A two-dimensional donor in a magnetic field, with a flux line: moment bounds

In effective atomic units H = ½(p + A)² − 1/r in the continuum plane, with A_φ = 5r + 0.5/r and no spin. Enclose E, the lowest level that goes as e^(imφ) with m = −2 and vanishes at the origin.

Bounds are rounded outwards (lower ones down, upper ones up). Gaps and percentages come from the printed numbers.

The radial potential is 1.125/r² − 1/r − 7.5 + 12.5r². Without the charge, the lowest radial function is g = r^(3/2) exp(−2.5r²), at 5. Write E = 5 − b. Then b > 0, and dropping the r² term gives b ≤ 12.625.

The true radial function ψ is positive, so μⱼ = ∫rʲgψ dr are moments of a positive measure. Testing the equation against rʲg gives (b + 5j)μⱼ₊₁ = μⱼ + ½j(j + 3)μⱼ₋₁. From μ₀ = 1,
  μ₁ = 1/b
  μ₂ = (μ₁ + 2μ₀)/(b + 5) = (1 + 2b)/[b(5 + b)]
  μ₃ = (μ₂ + 5μ₁)/(b + 10) = (26 + 7b)/[b(5 + b)(10 + b)]
  μ₄ = (μ₃ + 9μ₂)/(b + 15) = (116 + 196b + 18b²)/[b(5 + b)(10 + b)(15 + b)]
  μ₅ = (μ₄ + 14μ₃)/(b + 20) = (5576 + 2030b + 116b²)/[b(5 + b)(10 + b)(15 + b)(20 + b)]
  μ₆ = (μ₅ + 20μ₄)/(b + 25) = (51976 + 82750b + 11236b² + 360b³)/[b(5 + b)(10 + b)(15 + b)(20 + b)(25 + b)]

So every Hankel determinant of the moments is positive. Each is cleared of positive factors here, and solved within the interval left so far.
  μ₀μ₂ − μ₁²: −5 + 2b² > 0, so b ≥ 1.5811.
  μ₁μ₃ − μ₂²: 120 + 20b − 37b² − 4b³ > 0, so b ≤ 1.8816.
  3×3, from μ₀ to μ₄: 8500 − 15000b − 14425b² + 3400b³ + 3810b⁴ + 619b⁵ + 28b⁶ > 0, so b ≥ 1.7100.
  3×3, from μ₁ to μ₅: 25916000 + 16993000b − 4259900b² − 5026550b³ − 1496285b⁴ − 201466b⁵ − 12459b⁶ − 284b⁷ > 0, so b ≤ 1.7261.
  4×4, from μ₀ to μ₆: 686276000000 + 807554000000b − 171892050000b² − 528352725000b³ − 155998590000b⁴ + 53541739750b⁵ + 41446358875b⁶ + 10705270900b⁷ + 1499307500b⁸ + 124582950b⁹ + 6124797b¹⁰ + 164268b¹¹ + 1848b¹² > 0, so b ≥ 1.7184.

To illustrate, take b a little off the final result. At b = 1.7, μ₁ to μ₄ are 0.588235, 0.386304, 0.284400 and 0.225218, and the matrix from μ₀ has pivots 1.00, 0.0403 and −0.0051. At b = 1.74, μ₁ to μ₅ are 0.574713, 0.382005, 0.277306, 0.221944 and 0.188787, and the matrix from μ₁ has pivots 0.575, 0.0234 and −0.0055. So both are excluded.

Exact root isolation continues this, with abs(b) taken at the last upper bound:
last moment | degree in b | b ≥ | b ≤ | gap/abs(b) | seconds
μ₂ | 2 | 1 | 13 | 7.0 | <0.001
μ₃ | 3 | 1.58 | 1.89 | 0.18 | <0.001
μ₄ | 6 | 1.71 | 1.89 | 0.10 | 0.002
μ₅ | 7 | 1.710 | 1.727 | 0.0099 | 0.004
μ₆ | 12 | 1.7184 | 1.7261 | 0.0045 | 0.006
μ₇ | 14 | 1.71845 | 1.71945 | 5.8e-4 | 0.006
μ₈ | 20 | 1.71901 | 1.71945 | 2.6e-4 | 0.01
μ₉ | 22 | 1.719019 | 1.719086 | 3.9e-5 | 0.02
μ₁₀ | 30 | 1.719059 | 1.719086 | 1.6e-5 | 0.03
μ₁₁ | 33 | 1.7190592 | 1.7190639 | 2.7e-6 | 0.05
μ₁₂ | 42 | 1.7190620 | 1.7190639 | 1.1e-6 | 0.1
μ₁₃ | 45 | 1.71906208 | 1.71906241 | 1.9e-7 | 0.1
So 3.28093759 ≤ E ≤ 3.28093792. First-order theory gives b ≈ √5·Γ(2)/Γ(5/2) ≈ 1.6821, which understates the binding by 2.2%.